Temple's inequality for the transverse-field Ising model on a graph of five sites and five bonds

The bonds ⟨ij⟩ are 1–2, 2–3, 2–4, 2–5, 4–5. With Pauli matrices, H = Σ J ZᵢZⱼ − Σ h Xᵢ. Enclose the lowest eigenvalue E₀ for
  (a) J = −1 on 1–2, 2–3 and −2 elsewhere; h = 2
  (b) J = −1 on 4–5 and 1 elsewhere; h = 4 on sites 4, 5 and 2 elsewhere

Bounds on energies and overlaps are rounded outwards (lower ones down, upper ones up). Percentages come from the rounded numbers as printed.

(a) No off-diagonal element is positive, so by Perron–Frobenius some ground state is nonnegative and has every symmetry. Up to the site permutations (1 3) and (4 5), and flipping all spins, the amplitudes (with their weights) are ψ₁ on ↑↑↑↑↑ (2), ψ₂ on ↓↑↑↑↑ (4), ψ₃ on ↑↓↑↑↑ (2), ψ₄ on ↑↑↑↓↑ (4), ψ₅ on ↓↓↑↑↑ (4), ψ₆ on ↓↑↓↑↑ (2), ψ₇ on ↓↑↑↓↑ (8), ψ₈ on ↑↓↑↓↑ (4), ψ₉ on ↑↑↑↓↓ (2). The weight w counts the configurations that share an amplitude. H is symmetric for the squared norm Σ wψ², and ⟨H⟩ = Σ wψ(Hψ)/Σ wψ². On the amplitudes, H acts as
  (Hψ)₁ = −8ψ₁ − 4ψ₂ − 2ψ₃ − 4ψ₄
  (Hψ)₂ = −2ψ₁ − 6ψ₂ − 2ψ₅ − 2ψ₆ − 4ψ₇
  (Hψ)₃ = −2ψ₁ + 4ψ₃ − 4ψ₅ − 4ψ₈
  (Hψ)₄ = −2ψ₁ − 4ψ₇ − 2ψ₈ − 2ψ₉
  (Hψ)₅ = −2ψ₂ − 2ψ₃ + 2ψ₅ − 4ψ₇ − 2ψ₉
  (Hψ)₆ = −4ψ₂ − 4ψ₆ − 4ψ₈ − 2ψ₉
  (Hψ)₇ = −2ψ₂ − 2ψ₄ − 2ψ₅ − 2ψ₈
  (Hψ)₈ = −2ψ₃ − 2ψ₄ − 2ψ₆ − 4ψ₇ + 4ψ₈
  (Hψ)₉ = −4ψ₄ − 4ψ₅ − 2ψ₆

Delete row and column 2. What is left maps (4, 2, 2, 1, 2, 1, 2, 2) to (−44, −12, −20, −10, −20, −10, −8, −16), so none of its levels is below the smallest entry-by-entry ratio of the second vector to the first (Barta). By interlacing, the second level of these equations is at least β = −11. Then ⟨(H − E₀)(H − β)⟩ ≥ 0 gives E₀ ≥ ⟨H⟩ − σ²/(β − ⟨H⟩), for a state of variance σ² with ⟨H⟩ < β (Temple), while E₀ ≤ ⟨H⟩.

ψ = (4, 3, 1, 1, 1, 2, 1, 1, 1) has Hψ = (−50, −36, −12, −16, −12, −26, −12, −8, −12), and
  ⟨ψ|ψ⟩ = 32 + 36 + 2 + 4 + 4 + 8 + 8 + 4 + 2 = 100
  ⟨ψ|Hψ⟩ = −400 − 432 − 24 − 64 − 48 − 104 − 96 − 32 − 24 = −1224
  ⟨Hψ|Hψ⟩ = 5000 + 5184 + 288 + 1024 + 576 + 1352 + 1152 + 256 + 288 = 15120
So ⟨H⟩ = −1224/100 = −12.24 and σ² = 15120/100 − (1224/100)² = 1.3824. In terms of the three sums, Temple's bound is (β⟨ψ|Hψ⟩ − ⟨Hψ|Hψ⟩)/(β⟨ψ|ψ⟩ − ⟨ψ|Hψ⟩), so E₀ ≥ [−11·(−1224) − 15120]/[−11·100 + 1224] = −414/31 ≥ −13.3549.

ψ = (13, 9, 3, 4, 3, 6, 3, 2, 3) has Hψ = (−162, −110, −34, −48, −36, −74, −36, −30, −40), and
  ⟨ψ|ψ⟩ = 338 + 324 + 18 + 64 + 36 + 72 + 72 + 16 + 18 = 958
  ⟨ψ|Hψ⟩ = −4212 − 3960 − 204 − 768 − 432 − 888 − 864 − 240 − 240 = −11808
  ⟨Hψ|Hψ⟩ = 52488 + 48400 + 2312 + 9216 + 5184 + 10952 + 10368 + 3600 + 3200 = 145720
So ⟨H⟩ = −11808/958 = −5904/479 ≤ −12.3256 and σ² = 145720/958 − (11808/958)² ≈ 0.1862. Then E₀ ≥ [−11·(−11808) − 145720]/[−11·958 + 11808] = −7916/635 ≥ −12.4662. This state's squared overlap with the ground state is at least (β − ⟨H⟩)/(β − E₀) (Eckart), and so by the lower bound at least 0.904.

Hence −12.4662 ≤ E₀ ≤ −12.3256, a gap of 3.3% of the trial energy's depth below the best unsymmetrized configuration (at −8). Numerically (uncertified) E₀ ≈ −12.3370, so the lower bound has 92% of the slack.

(b) Now
  (Hψ)₁ = 3ψ₁ − 4ψ₂ − 2ψ₃ − 8ψ₄
  (Hψ)₂ = −2ψ₁ + ψ₂ − 2ψ₅ − 2ψ₆ − 8ψ₇
  (Hψ)₃ = −2ψ₁ − 5ψ₃ − 4ψ₅ − 8ψ₈
  (Hψ)₄ = −4ψ₁ + 3ψ₄ − 4ψ₇ − 2ψ₈ − 4ψ₉
  (Hψ)₅ = −2ψ₂ − 2ψ₃ − 3ψ₅ − 8ψ₇ − 2ψ₉
  (Hψ)₆ = −4ψ₂ − ψ₆ − 8ψ₈ − 2ψ₉
  (Hψ)₇ = −4ψ₂ − 2ψ₄ − 4ψ₅ − ψ₇ − 2ψ₈
  (Hψ)₈ = −4ψ₃ − 2ψ₄ − 4ψ₆ − 4ψ₇ − ψ₈
  (Hψ)₉ = −8ψ₄ − 4ψ₅ − 2ψ₆ − ψ₉

Delete row and column 7. What is left maps (2, 1, 5, 2, 2, 3, 3, 3) to (−24, −13, −61, −20, −24, −37, −39, −33), so β = −13.

ψ = (2, 2, 4, 2, 3, 3, 2, 3, 2) has Hψ = (−26, −30, −60, −24, −41, −39, −32, −43, −36), and
  ⟨ψ|ψ⟩ = 8 + 16 + 32 + 16 + 36 + 18 + 32 + 36 + 8 = 202
  ⟨ψ|Hψ⟩ = −104 − 240 − 480 − 192 − 492 − 234 − 512 − 516 − 144 = −2914
  ⟨Hψ|Hψ⟩ = 1352 + 3600 + 7200 + 2304 + 6724 + 3042 + 8192 + 7396 + 2592 = 42402
So ⟨H⟩ = −2914/202 = −1457/101 ≤ −14.4257 and σ² = 42402/202 − (2914/202)² ≈ 1.8088. Then E₀ ≥ [−13·(−2914) − 42402]/[−13·202 + 2914] = −565/36 ≥ −15.6945.

ψ = (6, 7, 14, 6, 10, 9, 7, 10, 8) has Hψ = (−86, −99, −202, −86, −144, −133, −107, −142, −114), and
  ⟨ψ|ψ⟩ = 72 + 196 + 392 + 144 + 400 + 162 + 392 + 400 + 128 = 2286
  ⟨ψ|Hψ⟩ = −1032 − 2772 − 5656 − 2064 − 5760 − 2394 − 5992 − 5680 − 1824 = −33174
  ⟨Hψ|Hψ⟩ = 14792 + 39204 + 81608 + 29584 + 82944 + 35378 + 91592 + 80656 + 25992 = 481750
So ⟨H⟩ = −33174/2286 = −1843/127 ≤ −14.5118 and σ² = 481750/2286 − (33174/2286)² ≈ 0.1466. Then E₀ ≥ [−13·(−33174) − 481750]/[−13·2286 + 33174] = −6311/432 ≥ −14.6088. This state's squared overlap with the ground state is at least 0.939.

Hence −14.6088 ≤ E₀ ≤ −14.5118, a gap of 1.0% of the trial energy's depth below the best unsymmetrized configuration (at −5). Numerically E₀ ≈ −14.5210, so the lower bound has 91% of the slack.